Checking a proposed bound for a compass model in a field on a triangle with a tail

Each site has a spin ½ with Pauli matrices X, Y, Z, and a string is a product of these. A bound on the lowest eigenvalue E₀ is claimed by adding the numbered lines. Is the proof sound, and is the claim true?
  (a) H = −X₁X₂ − Y₁Y₃ − Z₂Z₃ − 4X₃X₄ − 2Z₁ − Z₂ − Z₃ − 2Z₄
    (1) −Z₂Z₃ − Z₂ − Z₃ ≥ −1, as the strings commute, and their product keeps the three terms from all being negative
    (2) −2Z₁ − X₁X₂ − Y₁Y₃ ≥ −√6, as these anticommute
    (3) −4X₃X₄ − 2Z₄ ≥ −2√5, as these anticommute
    Claim: E₀ ≥ −1 − 2√5 − √6
  (b) H = 2Y₁Y₂ + 2X₁X₃ + 2Z₂Z₃ − 3Y₃Y₄ − 2Y₁ − 2Y₂ − Y₃ − Y₄
    (1) 2Y₁Y₂ − 2Y₁ − 2Y₂ ≥ −2, as one term is frustrated
    (2) 2X₁X₃ + 2Z₂Z₃ − Y₃ − 3Y₃Y₄ ≥ −3√2, as these anticommute
    (3) −Y₄ ≥ −1
    Claim: E₀ ≥ −3 − 3√2
  (c) H = Y₁Y₂ + 4X₁X₃ + 4Z₂Z₃ + Y₃Y₄ − Y₁ − Y₂ − 2Y₃ − Y₄
    (1) Y₃Y₄ − 2Y₃ − Y₄ ≥ −2, as one term is frustrated
    (2) Y₁Y₂ − Y₁ − Y₂ ≥ −1, as one term is frustrated
    (3) 4X₁X₃ + 4Z₂Z₃ ≥ −4√2, as these anticommute
    Claim: E₀ ≥ −3 − 4√2
  (d) H = −2X₁X₂ − 2Z₁Z₃ − 2Y₂Y₃ − 2X₃X₄ − Z₁ − Z₂ − Z₃ − Z₄
    (1) −Z₁ ≥ −1
    (2) −2X₁X₂ − Z₂ ≥ −√5, as these anticommute
    (3) −Z₃ − 2Z₁Z₃ − 2Y₂Y₃ − 2X₃X₄ ≥ −√13, as these anticommute
    (4) −Z₄ ≥ −1
    Claim: E₀ ≥ −2 − √5 − √13

Proved bounds are rounded outwards (lower ones down, upper ones up). Percentages come from the rounded numbers as printed.

(a) Line by line:
(1) (−Z₂Z₃)(−Z₂) = Z₃, so when the first two terms are negative the third is negative too. The least value is −3, not −1.
(2) (−2Z₁ − X₁X₂ − Y₁Y₃)² = 6, so the minimum is −√6.
(3) (−4X₃X₄ − 2Z₄)² = 20, so the minimum is −2√5.
The left sides add up to H. With line (1) corrected, the argument proves only E₀ ≥ −3 − √6 − 2√5 = −3 − 2√5 − √6 ≥ −9.9217, against the claimed −1 − 2√5 − √6 ≈ −7.9216.

For an upper bound, take these blocks side by side (unnormalized, with Z = 1 on ↑):
  7|↑↑⟩ + |↓↓⟩ on sites 1 and 2, with ⟨Y₁⟩ = 0, ⟨Z₁⟩ = ⟨Z₂⟩ = 24/25, ⟨X₁X₂⟩ = 7/25
  5|↑↑⟩ + 2|↓↓⟩ on sites 3 and 4, with ⟨Y₃⟩ = 0, ⟨Z₃⟩ = ⟨Z₄⟩ = 21/29, ⟨X₃X₄⟩ = 20/29
A term's mean is the product of its parts' means in the blocks. This gives ⟨H⟩ = −7/25 − (24/25)·(21/29) − 4·(20/29) − 2·(24/25) − 24/25 − 21/29 − 2·(21/29) = −1274/145 ≤ −8.7862. That is below the claimed bound, so the claim is false.

Hence −9.9217 ≤ E₀ ≤ −8.7862, a gap of 13% of the trial energy's depth below the spectrum's mean (at 0). Numerically (uncertified) E₀ ≈ −8.8769, so the lower bound has 92% of the slack.

(b) Line by line:
(1) (Y₁Y₂)(−Y₁) = −Y₂, so when the first two terms are negative the third is positive. The cheapest term to give up leaves −2.
(2) Y₃ and Y₃Y₄ commute, and leave the cross term 2(−Y₃)(−3Y₃Y₄) = 6Y₄. The square is 18 + 6Y₄, so the minimum is −2√6, not −3√2.
(3) (−Y₄)² = 1, so the minimum is −1.
The left sides add up to H. With line (2) corrected, the argument proves only E₀ ≥ −2 − 2√6 − 1 = −3 − 2√6 ≥ −7.8990, against the claimed −3 − 3√2 ≈ −7.2426.

For an upper bound, take these blocks side by side:
  3|↑↑↑⟩ + 5i|↑↑↓⟩ − 2i|↑↓↑⟩ − |↑↓↓⟩ − i|↓↑↑⟩ + 6|↓↓↑⟩ + 4i|↓↓↓⟩ on sites 1, 2 and 3, with ⟨Y₁⟩ = ⟨Y₂⟩ = 5/46, ⟨Y₃⟩ = 37/46, ⟨X₁X₃⟩ = ⟨Z₂Z₃⟩ = −19/46, ⟨Y₁Y₂⟩ = −18/23
  |↑⟩ + i|↓⟩ on site 4, with ⟨Y₄⟩ = 1
This gives ⟨H⟩ = 2·(−18/23) + 2·(−19/46) + 2·(−19/46) − 3·(37/46) − 2·(5/46) − 2·(5/46) − 37/46 − 1 = −181/23 ≤ −7.8695. That is below the claimed bound, so the claim is false.

Hence −7.8990 ≤ E₀ ≤ −7.8695, a gap of 0.37% of the trial energy's depth below the spectrum's mean (at 0). Numerically E₀ ≈ −7.89898, so the upper bound has all of the slack, but for rounding.

(c) Line by line:
(1) (Y₃Y₄)(−Y₃) = −Y₄, so when the first two terms are negative the third is positive. The cheapest term to give up leaves −2.
(2) (Y₁Y₂)(−Y₁) = −Y₂, so when the first two terms are negative the third is positive. The cheapest term to give up leaves −1.
(3) (4X₁X₃ + 4Z₂Z₃)² = 32, so the minimum is −4√2.
The left sides add up to H. So the proof is sound, and E₀ ≥ −3 − 4√2 ≥ −8.6569.

For an upper bound, take these blocks side by side:
  2|↑↑↑⟩ + (2 + 3i)|↑↑↓⟩ + (−2 + 3i)|↑↓↑⟩ + i|↑↓↓⟩ + (−1 − i)|↓↑↑⟩ − 4|↓↑↓⟩ − 3i|↓↓↑⟩ + (1 − i)|↓↓↓⟩ on sites 1, 2 and 3, with ⟨Y₁⟩ = ⟨Y₂⟩ = 1/2, ⟨Y₃⟩ = 1/10, ⟨X₁X₃⟩ = ⟨Z₂Z₃⟩ = −7/10, ⟨Y₁Y₂⟩ = 0
  |↑⟩ + i|↓⟩ on site 4, with ⟨Y₄⟩ = 1
This gives ⟨H⟩ = 4·(−7/10) + 4·(−7/10) + 1/10 − 1/2 − 1/2 − 2·(1/10) − 1 = −77/10 = −7.7.

Hence −8.6569 ≤ E₀ ≤ −7.7, a gap of 12% of the trial energy's depth below the spectrum's mean (at 0). Numerically E₀ ≈ −7.7446, so the lower bound has 95% of the slack.

(d) Line by line:
(1) (−Z₁)² = 1, so the minimum is −1.
(2) (−2X₁X₂ − Z₂)² = 5, so the minimum is −√5.
(3) Z₃ and Z₁Z₃ commute, and leave the cross term 2(−Z₃)(−2Z₁Z₃) = 4Z₁. The square is 13 + 4Z₁, so the minimum is −√17, not −√13.
(4) (−Z₄)² = 1, so the minimum is −1.
The left sides add up to H. With line (3) corrected, the argument proves only E₀ ≥ −1 − √5 − √17 − 1 = −2 − √5 − √17 ≥ −8.3592, against the claimed −2 − √5 − √13 ≈ −7.8416.

For an upper bound, start from the state with Z₁ = Z₂ = Z₃ = Z₄ = 1. With c = cos θ and s = sin θ, U = exp(iθG/2) has U†PU = cP + i·sPG if P anticommutes with G. Apply U in turn for
  G = X₁Y₂, c₁ = 15/17, s₁ = −8/17
  G = X₃Y₄, c₂ = 15/17, s₂ = −8/17
  G = Y₂X₃, c₃ = 12/13, s₃ = 5/13
Only products of the fixed strings have nonzero means in the starting state, so ⟨X₁X₂⟩ = −s₁c₃ = 96/221, ⟨Z₁Z₃⟩ = c₁c₂c₃ = 2700/3757, ⟨Y₂Y₃⟩ = c₂s₃ = 75/221, ⟨X₃X₄⟩ = −s₂ = 8/17, ⟨Z₁⟩ = c₁ = 15/17, ⟨Z₂⟩ = c₁c₃ = 180/221, ⟨Z₃⟩ = c₂c₃ = 180/221, ⟨Z₄⟩ = c₂ = 15/17. This gives ⟨H⟩ = −2·(96/221) − 2·(2700/3757) − 2·(75/221) − 2·(8/17) − 15/17 − 180/221 − 180/221 − 15/17 ≤ −7.3196. That does not contradict the claim.

On any set of mutually anticommuting strings P, Σ⟨P⟩² ≤ 1, because the operator Σ⟨P⟩P has the mean Σ⟨P⟩² and squares to that same number. These inequalities can be added with weights. The weighted sets
  1 × {X₁X₂, Z₁}
  1 × {X₁X₂, Z₁Z₃, Y₂Y₃}
  1 × {X₁X₂, Y₂Y₃, Z₂}
  1 × {Z₁Z₃, Y₂Y₃, X₃X₄}
  1 × {Y₂Y₃, X₃X₄, Z₃}
  1 × {X₃X₄, Z₄}
add up to 3⟨X₁X₂⟩² + 2⟨Z₁Z₃⟩² + 4⟨Y₂Y₃⟩² + 3⟨X₃X₄⟩² + ⟨Z₁⟩² + ⟨Z₂⟩² + ⟨Z₃⟩² + ⟨Z₄⟩² ≤ 6. By Cauchy–Schwarz, with each squared coupling divided by its coefficient in that sum,
  ⟨H⟩² ≤ 6·(4/3 + 4/2 + 4/4 + 4/3 + 1 + 1 + 1 + 1) = 58,
so E₀ ≥ −√58 ≥ −7.6158. The claim is true, though its proof was not sound.

Hence −7.6158 ≤ E₀ ≤ −7.3196, a gap of 4.0% of the trial energy's depth below the spectrum's mean (at 0). Numerically E₀ ≈ −7.3707, so the lower bound has 83% of the slack.